Three proposed lower bounds for three attracting masses, 2, 2 and 9

In the 3D continuum (ħ = 1), three particles with masses 2, 2 and 9 have
H = p₁²/4 + p₂²/4 + p₃²/18 − 1/r₁₂ − 1/r₁₃ − 5/r₂₃.
E is the bottom of the spectrum at zero total momentum, with no exchange symmetry imposed.
Test these claims.
(a) With reduced masses 1, 18/11 and 18/11, no pair can lie below its own ground state, so E ≥ −1/2 − 9/11 − 225/11.
(b) The local energy of exp(−r₁₂ − 18r₁₃/11 − 90r₂₃/11) is −479/22 − (9/11)·cos θ₁ − (45/11)·cos θ₂ − (180/121)·cos θ₃, with θᵢ the angle at i. A triangle's cosines sum to at most 3/2, at 60°, so E ≥ −479/22 − (9/11 + 45/11 + 180/121)/2.
(c) E is concave in the inverse masses and couplings, so they may be replaced by their means, 10/27 and 7/3. Hall and Post's bound then gives E ≥ −(9/8)·(7/3)²/(10/27).

Final and intermediate bounds are rounded outwards (lower ones down, upper ones up) unless marked otherwise, with their coefficients rounded in the safe direction. The gap comes from the printed bounds.

1. A trial state. Any state's mean energy bounds E from above. Put r₁₂ = x + y, r₁₃ = x + z, r₂₃ = y + z, with volume r₁₂r₁₃r₂₃ dx dy dz. For the weight exp(−αx − βy − γz), let Π = αβγ. In units of 1/Π³, the overlap (the integral of 1) is 2(α + β + γ)(αβ + αγ + βγ) − 4Π, and the integral of 1/r₁₂ is 2α²β² + (α + β + γ)Π. By parts, ψ = e^(−F) has ⟨p²⟩ = ⟨∇²F⟩/2. Take ψ = exp(−r₁₂/2 − r₁₃ − 4r₂₃).
ψ² has (α, β, γ) = (3, 9, 10), Π = 270 and overlap 2·22·147 − 4·270 = 5388. 1/r₁₂ gives 2·27² + 5940 = 7398, 1/r₁₃ gives 2·30² + 5940 = 7740 and 1/r₂₃ gives 2·90² + 5940 = 22140.
Then p₁² gives (1/2)·7398 + 7740 = 11439, p₂² gives (1/2)·7398 + 4·22140 = 92259 and p₃² gives 7740 + 4·22140 = 96300. The kinetic energy is (1/4)·11439 + (1/4)·92259 + (1/18)·96300 = 62549/2 and the net attraction is 7398 + 7740 + 5·22140 = 125838.
Multiplying the exponents by λ gives ⟨H⟩ ≤ 5.8045λ² − 23.355λ. At λ ≈ 2.012, E ≤ −23.355²/(4·5.8045) ≤ −23.49.

2. A bound that holds. Each of these momenta is conjugate to its pair's separation, and is squared using p₁ + p₂ + p₃ = 0:
k₁₂ = 0.9p₁ − p₂/10, k₁₂² = 0.9p₁² + p₂²/10 − 0.09p₃²
k₁₃ = p₁, k₁₃² = p₁²
k₂₃ = 0.77p₂ − 0.23p₃, k₂₃² = −0.1771p₁² + 0.77p₂² + 0.23p₃²
The kinetic energy is at least 0.159k₁₂² + 0.16k₁₃² + 0.303k₂₃², term by term:
p₁²: 0.9·0.159 + 0.16 − 0.1771·0.303 ≤ 1/4
p₂²: 0.1·0.159 + 0.77·0.303 ≤ 1/4
p₃²: −0.09·0.159 + 0.23·0.303 ≤ 1/18
As ak² − g/r ≥ −g²/(4a), E ≥ −(1/0.159 + 1/0.16 + 25/0.303)/4 ≥ −23.77.

3. The claims.
(a) comes to −21.78 (rounded down), and is false: the trial state lies at least 1.71 below it. At zero total momentum the pairs' kinetic energies add up to the total only with the weights (mᵢ + mⱼ)/13, which are 4/13, 11/13 and 11/13.
(b) comes to −24.97 (rounded up). That's true, as E ≥ −23.77, but the argument fails. With unequal weights the equilateral triangle isn't the worst: the cosine terms reach 45/11 + 180/121 − 9/11 ≈ 4.760, not 3.198.
(c) comes to −16.54 (rounded down), and is false: the trial state lies at least 6.95 below it. Concavity runs the other way: the symmetric system is the mean of the six relabellings of this one, so its energy is at least E.

Result: −23.77 ≤ E ≤ −23.49. The gap is 1.2% of the trial state's total binding, 23.49.